Spin-1 Ising chain, with J₁, J₂, K₁, W, D and h

An infinite chain has spins S = 0 or ±1. The energy is the sum over i of w = J₁Sᵢ₋₁Sᵢ + J₂Sᵢ₋₂Sᵢ + K₁Sᵢ₋₁²Sᵢ² + WSᵢ₋₂Sᵢ₋₁Sᵢ + DSᵢ² − hSᵢ. Bound the least energy per site, E₀, over all sequences, for (J₁, J₂, K₁, W, D, h) = (6, −2, 3, 4, 5, 4), (−9, 6, 3, 3, 3, 4) and (2, 2, 1, 1, 2, 6).

A sequence is a walk v → v′ on 9 states, the last two symbols, and w(x) is the cost of appending x. For any function u, u(v′) − u(v) telescopes, so E₀ ≥ min [w + u(v′) − u(v)] over all steps. Any cycle's mean cost is an upper bound, and the best u reaches the minimum mean cycle.

For (6, −2, 3, 4, 5, 4), no step is cheaper than appending + to +−, so E₀ ≥ −6 − 2 + 3 − 4 + 5 − 4 = −8. Let fₖ(v) = min [w + fₖ₋₁(v′)], with f₀ = 0, be the least cost of k steps from v.

v | w(+) | w(0) | w(−) | f₁ | f₂ | f₃ | f₄
++ | 12 | 0 | 4 | 0 | −4 | −4 | −5
+0 | −1 | 0 | 11 | −1 | −1 | −3 | −3
+− | −8 | 0 | 24 | −8 | −8 | −9 | −9
0+ | 10 | 0 | 6 | 0 | −2 | −2 | −3
00 | 1 | 0 | 9 | 0 | 0 | −1 | −1
0− | −2 | 0 | 18 | −2 | −2 | −3 | −3
−+ | 8 | 0 | 8 | 0 | −1 | −1 | −3
−0 | 3 | 0 | 7 | 0 | 0 | 0 | −1
−− | 4 | 0 | 12 | 0 | 0 | 0 | 0

Cutting the walk into free pieces of k steps gives E₀ ≥ min fₖ/k = −8, −4, −3, −9/4. Karp's algorithm finds the cycle (+0+−), which gives E₀ ≤ −3/4, leaving gaps of 57%, 25%, 18%, 12%. Gaps are relative to the full range of the energy per site, from the minimum to the maximum mean cycle, 51/4. Take u = min [fₖ + (3/4)k] over k = 0 to 4. Then no excess Δ = w + u(v′) − u(v) + 3/4 is negative:

v | u | Δ(+) | Δ(0) | Δ(−)
++ | −5/2 | 51/4 | 5/2 | 0
+0 | −3/4 | 0 | 3/2 | 45/4
+− | −29/4 | 0 | 8 | 32
0+ | −1/2 | 35/4 | 1/2 | 0
00 | 0 | 5/4 | 3/4 | 17/2
0− | −5/4 | 0 | 2 | 20
−+ | 0 | 25/4 | 0 | 3/2
−0 | 0 | 13/4 | 3/4 | 13/2
−− | 0 | 19/4 | 3/4 | 51/4

Δ vanishes along +− → −+ → +0 → 0+ → +−, which repeats (+0+−), so E₀ = (2J₂ + 2K₁ + 3D − 2J₁ − W − h)/4 = −3/4. No other cycle ties. A cheapest fault, …(+0+−) +0+0+− (+0+−)…, pays 1/2 on 0+ → +0. Now vary h ≥ 0 alone. As E₀ is concave, certificates at the crossings and limits (not shown) prove the whole table.

a ground state | E₀ | range
(0) | 0 | 0 ≤ h ≤ 1
(+0+−) | (1 − h)/4 | 1 ≤ h ≤ 5
(+0) | (3 − h)/2 | 5 ≤ h ≤ 25
(++0) | (17 − 2h)/3 | 25 ≤ h ≤ 31
(+) | 16 − h | h ≥ 31

For (−9, 6, 3, 3, 3, 4), no step is cheaper than appending + to −+, so E₀ ≥ −9 − 6 + 3 − 3 + 3 − 4 = −16.

v | w(+) | w(0) | w(−) | f₁ | f₂ | f₃ | f₄
++ | 2 | 0 | 10 | 0 | 0 | −2 | −8
+0 | 5 | 0 | 1 | 0 | −2 | −8 | −13
+− | 14 | 0 | −2 | −2 | −7 | −14 | −16
0+ | −7 | 0 | 19 | −7 | −7 | −7 | −9
00 | −1 | 0 | 7 | −1 | −8 | −8 | −8
0− | 11 | 0 | 1 | 0 | −7 | −14 | −14
−+ | −16 | 0 | 28 | −16 | −16 | −16 | −18
−0 | −7 | 0 | 13 | −7 | −14 | −14 | −14
−− | 8 | 0 | 4 | 0 | −8 | −14 | −14

So E₀ ≥ min fₖ/k = −16, −8, −16/3, −9/2. Karp's algorithm finds the cycle (++0−0), which gives E₀ ≤ −13/5, leaving gaps of 57%, 23%, 12%, 8.1%. Gaps are relative to the full range, 118/5. Take u = min [fₖ + (13/5)k] over k = 0 to 4. Then no excess Δ = w + u(v′) − u(v) + 13/5 is negative:

v | u | Δ(+) | Δ(0) | Δ(−)
++ | 0 | 23/5 | 0 | 32/5
+0 | −13/5 | 29/5 | 12/5 | 0
+− | −31/5 | 47/5 | 0 | 3/5
0+ | −22/5 | 0 | 22/5 | 99/5
00 | −14/5 | 0 | 13/5 | 31/5
0− | −31/5 | 32/5 | 0 | 18/5
−+ | −67/5 | 0 | 67/5 | 189/5
−0 | −44/5 | 0 | 43/5 | 91/5
−− | −31/5 | 17/5 | 0 | 33/5

Δ vanishes along −0 → 0+ → ++ → +0 → 0− → −0, which repeats (++0−0), so E₀ = (J₁ − 2J₂ + K₁ + 3D − h)/5 = −13/5. No other cycle ties. A cheapest fault, …(++0−0) ++00++0−0 (++0−0)…, pays 12/5 on +0 → 00. Now vary h ≥ 0 alone.

a ground state | E₀ | range
(++0−−0) | −2 | 0 ≤ h ≤ 1
(++0−0) | (−9 − h)/5 | 1 ≤ h ≤ 6
(++00) | −h/2 | 6 ≤ h ≤ 12
(+) | 6 − h | h ≥ 12

For (2, 2, 1, 1, 2, 6), no step is cheaper than appending + to −0, so E₀ ≥ −2 + 2 − 6 = −6.

v | w(+) | w(0) | w(−) | f₁ | f₂ | f₃ | f₄
++ | 2 | 0 | 4 | 0 | −2 | −4 | −5
+0 | −2 | 0 | 6 | −2 | −4 | −5 | −6
+− | −4 | 0 | 10 | −4 | −8 | −8 | −10
0+ | −1 | 0 | 7 | −1 | −2 | −4 | −5
00 | −4 | 0 | 8 | −4 | −5 | −6 | −8
0− | −5 | 0 | 11 | −5 | −9 | −9 | −11
−+ | −4 | 0 | 10 | −4 | −4 | −6 | −8
−0 | −6 | 0 | 10 | −6 | −7 | −8 | −10
−− | −6 | 0 | 12 | −6 | −10 | −10 | −12

So E₀ ≥ min fₖ/k = −6, −5, −10/3, −3. Karp's algorithm finds the cycle (++−), which gives E₀ ≤ −4/3, leaving gaps of 35%, 28%, 15%, 13%. Gaps are relative to the full range, 40/3. Take u = min [fₖ + (4/3)k] over k = 0 to 4. Then no excess Δ = w + u(v′) − u(v) + 4/3 is negative:

v | u | Δ(+) | Δ(0) | Δ(−)
++ | 0 | 10/3 | 0 | 0
+0 | −4/3 | 2/3 | 0 | 7/3
+− | −16/3 | 0 | 2 | 28/3
0+ | 0 | 1/3 | 0 | 3
00 | −8/3 | 0 | 4/3 | 17/3
0− | −19/3 | 0 | 3 | 34/3
−+ | −8/3 | 0 | 8/3 | 26/3
−0 | −14/3 | 0 | 10/3 | 29/3
−− | −22/3 | 0 | 4 | 40/3

Δ vanishes along +− → −+ → ++ → +−, which repeats (++−), so E₀ = (3K₁ + 3D − J₁ − J₂ − 3W − h)/3 = −4/3. The only other such cycle, (+00), shares no state with it, so there is no residual entropy. Now vary h ≥ 0 alone.

a ground state | E₀ | range
(0) | 0 | 0 ≤ h ≤ 1
(++−0+0−) | (1 − h)/7 | 1 ≤ h ≤ 11/4
(++−) | (2 − h)/3 | 11/4 ≤ h ≤ 13/2
(++00) | (7 − 2h)/4 | 13/2 ≤ h ≤ 15/2
(++0) | (9 − 2h)/3 | 15/2 ≤ h ≤ 15
(+) | 8 − h | h ≥ 15